Delsarte–Yudin bounds for 42 pure states on ℂP⁴ with the Riesz repulsion 1/r⁶

N = 42 pure states of a system with 5 levels act as classical particles. Unit vectors x and y have the distance r = √(1 − |⟨x,y⟩|²). The energy E sums 1/r⁶ over all 861 pairs, and E₀ is its minimum.

Bounds are rounded outwards (lower ones down, upper ones up). Gaps come from the printed bounds.

With t = |⟨x,y⟩|², a pair has f(t) = 1/(1 − t)³. The zonal polynomials of ℂP⁴ are P₁ = (5t − 1)/4, P₂ = (21t² − 12t + 1)/10, P₃ = (84t³ − 84t² + 21t − 1)/20, P₄ = (330t⁴ − 480t³ + 216t² − 32t + 1)/35, … By the addition theorem, each structure factor S_k = 1 + (1/21) Σ_pairs P_k(t) is a sum of squares. For h = Σ c_k P_k,
E = 882 c₀ − 21 h(1) + Σ_pairs (f − h) + 21 Σ_(k≥1) c_k S_k,
so E₀ ≥ 882 c₀ − 21 h(1) if h ≤ f and c₁, c₂, … ≥ 0.

Where should h touch f? The uniform moments are ⟨t^j⟩ = 1/5, 1/15, 1/35, … If S₁ to S_m vanished, a particle's 41 partners would have Σ t^j = 42⟨t^j⟩ − 1 = 37/5, 9/5, 1/5, … up to j = m. Rule m, the Gauss or Radau quadrature for these sums, puts w partners at each root t of a polynomial. As f's derivatives are nonnegative, its Hermite interpolant there is an h ≤ f. Each has c_k ≥ 0, and proves E₀ ≥ 21 Σ w f. The last column is the rule's own 1 + Σ w P_(m+1)(t), which no real configuration can make negative. All entries are calculated from the unrounded t and w.
m | polynomial | t (w) | f(t) | lower bound | S_(m+1)
1 | 205t − 37 | 0.180 (41) | 1.817 | 1564 | −0.98
2 | t(37t − 9) | 0 (10.58), 9/37 (30.42) | 1.000, 2.307 | 1696.2 | 1.0
At m = 3, 119t² + 32t − 11 has a root outside (0, 1). Rule 2 has S₄ = 1.5, S₅ = 0.54, S₆ = 1.2, S₇ = 0.96, S₈ = 0.99, and nothing negative up to k = 14, so by duality those degrees add nothing.

For an explicit h of degree 2, round the nodes to 0, 0.25, 0.25 (doubled where h is tangent). Calculated unrounded and shown to 4 decimals, f's divided differences are
order 0: 1, 2.3704, 2.3704
order 1: 5.4815, 9.4815
order 2: 16
h = 1 + 5.4815t + 16t(t − 0.25)
= 1 + 1.4815t + 16t²
= 2.363 + 8.4995 P₁ + 7.619 P₂.
Here f − h = t(t − 0.25)² f⁽³⁾(ξ)/6 ≥ 0, h(1) = 18.4815 and E₀ ≥ 1696.

The best of 1000 numerical descents has, numerically, 10 kinds of site, with t from 0 to 0.323. Its verified energy gives 1696.2 ≤ E₀ ≤ 1707.0. Relative to the upper bound, the gap is 8.4% at degree 1 and 0.63% at 2.

Of the remaining gap of 10.8, Σ (f − h) supplies 56.7% (all shares are uncertified, and from unrounded values). Here the trial's pairs are assigned to the relaxed optimum's nearest shell in t:
r | partners, relaxed | partners, trial | share of gap
0.870 | 30.4 | 29.95 | 37.3%
1.000 | 10.6 | 11.05 | 19.4%
The S_k supply 43.3%. Forbidding P_k at degree 2 adds the last column to the relative gap. A 0 means zero within the solvers' tolerance.
k | c_k | relaxed S_k | trial S_k | share of gap | loss
1 | 8.37 | 0 | 0.0014 | 2.4% | 49%
2 | 7.38 | 0 | 0.028 | 40.9% | 7.7%

No slack term can exceed the gap, so a ground state has every r ≥ 0.61 (by interval bounds on the last f − h; the trial's least is 0.823) and S₁ ≤ 10.8/(21c₁) ≤ 0.062.